Ising model on the stuffed honeycomb lattice: how to share the energy among clusters

The infinite stuffed honeycomb lattice consists of the integer points (x, y), of type A where x − y is divisible by 3 and B elsewhere, with metric R² = x² + xy + y². Each site has a spin σ = ±1, and H = Σ J σᵢσⱼ − Σ h σᵢ, counting each pair once, with couplings labelled by symmetry class.

class | R² | example | pairs per site
1 | 1 | (0,0) to (1,0), A–B | 2
1′ | 1 | (1,0) to (0,1), B–B | 1
2 | 3 | (2,0) to (0,1), B–B | 2

Bound the ground-state energy per site, E₀, for (J₁, J₁′, J₂, h) = (3, 2, 1, 3), (8, 7, 1, 4) and (−6, 6, 3, 13).

Lower bounds given as decimals are rounded down. Gaps come from the printed bounds.

With spatial averages M = ⟨σ⟩ and C = ⟨σᵢσⱼ⟩, the energy per site is E = 2J₁C₁ + J₁′C₁′ + 2J₂C₂ − (1/3)hM_A − (2/3)hM_B. If a cluster's energy ε averages to E over its symmetry images, then E₀ ≥ min ε. Equal shares divide each coefficient by the number of such terms in the cluster. Optimized shares, from a linear program, move weight between terms that are congruent under the lattice's symmetries. Consistent marginals also allow differences of congruent products that are not in H, which average to zero too. Every bound is checked exactly on all states. The clusters need not be nested, and a site's letter also stands for its value.

sites | cluster | terms in M_A, M_B, C₁, C₁′, C₂ | states up to symmetry
7 | a (1,0), b (2,0), c (0,1), d (1,1), e (2,1), f (0,2), g (1,2) | 1, 6, 6, 6, 6 | 26
8 | a (1,−1), b (0,0), c (1,0), d (2,0), e (−1,1), f (0,1), g (1,1), k (0,2) | 2, 6, 8, 5, 6 | 84
10 | a (1,−1), b (2,−1), c (0,0), d (1,0), e (2,0), f (−1,1), g (0,1), k (1,1), l (−1,2), m (0,2) | 4, 6, 14, 5, 6 | 312
13 | a (0,−2), b (2,−2), c (0,−1), d (1,−1), e (−2,0), f (−1,0), g (0,0), k (1,0), l (2,0), m (−1,1), o (0,1), p (−2,2), r (0,2) | 1, 12, 6, 12, 18 | 860

The 7-site cluster can be checked by hand. The table below lists its states up to symmetry, with their sums of the terms in M_A, M_B, C₁, C₁′, C₂, and their energies.
For (3, 2, 1, 3), equal shares for (M_A, M_B, C₁, C₁′, C₂) are (−1, −1/3, 1, 1/3, 1/3), which gives ε₁ ≥ −11/3.
For (8, 7, 1, 4), equal shares are (−4/3, −4/9, 8/3, 7/6, 1/3), which gives ε₂ ≥ −79/9.
For (−6, 6, 3, 13), equal shares are (−13/3, −13/9, −2, 1, 1), which gives ε₃ ≥ −137/9.

abcdefg | sums of its terms | 3ε₁ | 18ε₂ | 9ε₃
+++++++ | 1, 6, 6, 6, 6 | 21 | 378 | −117
++++++− | 1, 4, 4, 2, 2 | 9 | 190 | −127
+++++−− | 1, 2, 2, 2, −2 | 1 | 86 | −101
++++−−+ | 1, 2, 2, −2, 2 | 1 | 26 | −101
++++−−− | 1, 0, 0, 2, −2 | −3 | 6 | −39
+++−+++ | −1, 6, −6, 6, 6 | −9 | −150 | 177
+++−++− | −1, 4, −4, 2, 2 | −9 | −146 | 95
+++−+−− | −1, 2, −2, 2, −2 | −5 | −58 | 49
+++−−−+ | −1, 2, −2, −2, 2 | −5 | −118 | 49
+++−−−− | −1, 0, 0, 2, −2 | 3 | 54 | 39
++−+−++ | 1, 2, 2, −2, −2 | −3 | 2 | −137
++−+−+− | 1, 0, 0, −2, −2 | −7 | −78 | −75
++−+−−− | 1, −2, −2, 2, −2 | −7 | −74 | 23
++−−−++ | −1, 2, −2, −2, −2 | −9 | −142 | 13
++−−−+− | −1, 0, 0, −2, −2 | −1 | −30 | 3
++−−−−− | −1, −2, 2, 2, −2 | 11 | 166 | 29
+−−+++− | 1, 0, 0, −6, 6 | −3 | −114 | −39
+−−++−− | 1, −2, −2, −2, 2 | −7 | −134 | 23
+−−+−−+ | 1, −2, −2, −2, −2 | −11 | −158 | −13
+−−+−−− | 1, −4, −4, 2, 2 | −7 | −130 | 121
+−−−++− | −1, 0, 0, −6, 6 | 3 | −66 | 39
+−−−+−− | −1, −2, 2, −2, 2 | 11 | 106 | 29
+−−−−−+ | −1, −2, 2, −2, −2 | 7 | 82 | −7
+−−−−−− | −1, −4, 4, 2, 2 | 23 | 302 | 55
−−−+−−− | 1, −6, −6, 6, 6 | −3 | −102 | 255
−−−−−−− | −1, −6, 6, 6, 6 | 39 | 522 | 117

For (3, 2, 1, 3), take σ = −1 only where x + y ≡ 0 mod 2 (6-site cell). Its moments (M_A, M_B, C₁, C₁′, C₂) are (0, 0, −1/3, −1/3, −1/3), so E₀ ≤ −10/3. The table gives a lowest state of each cluster under equal shares, and its lower bounds. Gaps, in brackets, are relative to the ordering energy (a uniformly random configuration’s energy minus this one’s), 10/3. An entry “same” repeats the bound to its left.

sites | lowest state | equal | optimized | marginals
7 | +−−+−−+ | −11/3 (10%) | same | same
8 | +−+−+−+− | −61/15 (22%) | −17/5 (2.0%) | −10/3
10 | ++−−−+++−− | −382/105 (9.1%) | −10/3 | same
13 | ++−−+−+−+−−++ | −23/3 (130%) | −25/7 (7.1%) | −10/3

So E₀ = −10/3. On 8 sites equal shares pick +−+−+−+−, which, averaged over the cluster's symmetries, gives ⟨bc⟩ = 0 but ⟨ab⟩ = −1, although these are congruent. On 8 sites optimized shares still allow ++−++−++ (1/5), +−+−++−− (1/5), +−+−+−+− (2/5) and −++−−−+− (1/5), which give ⟨acf⟩ = 2/5 but ⟨acd⟩ = −2/5.

For (8, 7, 1, 4), take σ = −1 on type A and σ = +1 on type B. Its moments are (−1, 1, −1, 1, 1), so E₀ ≤ −25/3. Gaps, in brackets, are relative to the ordering energy, 25/3.

sites | lowest state | equal | optimized | marginals
7 | +−−+−−+ | −79/9 (5.3%) | same | same
8 | +−+−+−+− | −151/15 (21%) | −127/15 (1.6%) | −25/3
10 | +−−+++−−−+ | −10.321 (24%) | −25/3 | same
13 | ++−−+−+−+−−++ | −18 (116%) | −61/7 (4.6%) | −25/3

So E₀ = −25/3. On 8 sites optimized shares still allow ++−++−++ (1/5), +−+−++−− (1/5), +−+−+−+− (2/5) and −++−−−+− (1/5), which give ⟨afg⟩ = −1/5 but ⟨abd⟩ = 3/5.

For (−6, 6, 3, 13), take σ = −1 only at (0,1), (2,1), with periods (2,2), (−2,4) (12-site 2×2 cell). Its moments are (1, 1/2, 1/2, 0, 0), so E₀ ≤ −44/3. Gaps, in brackets, are relative to the ordering energy, 44/3. Consistent marginals gain nothing over optimized shares on these clusters.

sites | lowest state | equal | optimized
7 | ++−+−++ | −137/9 (3.8%) | same
8 | +++++−++ | −689/45 (4.4%) | −44/3
10 | ++++++−+++ | −16.169 (10%) | −44/3
13 | −−++−+++−++−− | −55/3 (25%) | −44/3

So E₀ = −44/3.

The linear programs for the two largest clusters took 0.1 s on 10 sites and 0.3 s on 13 sites.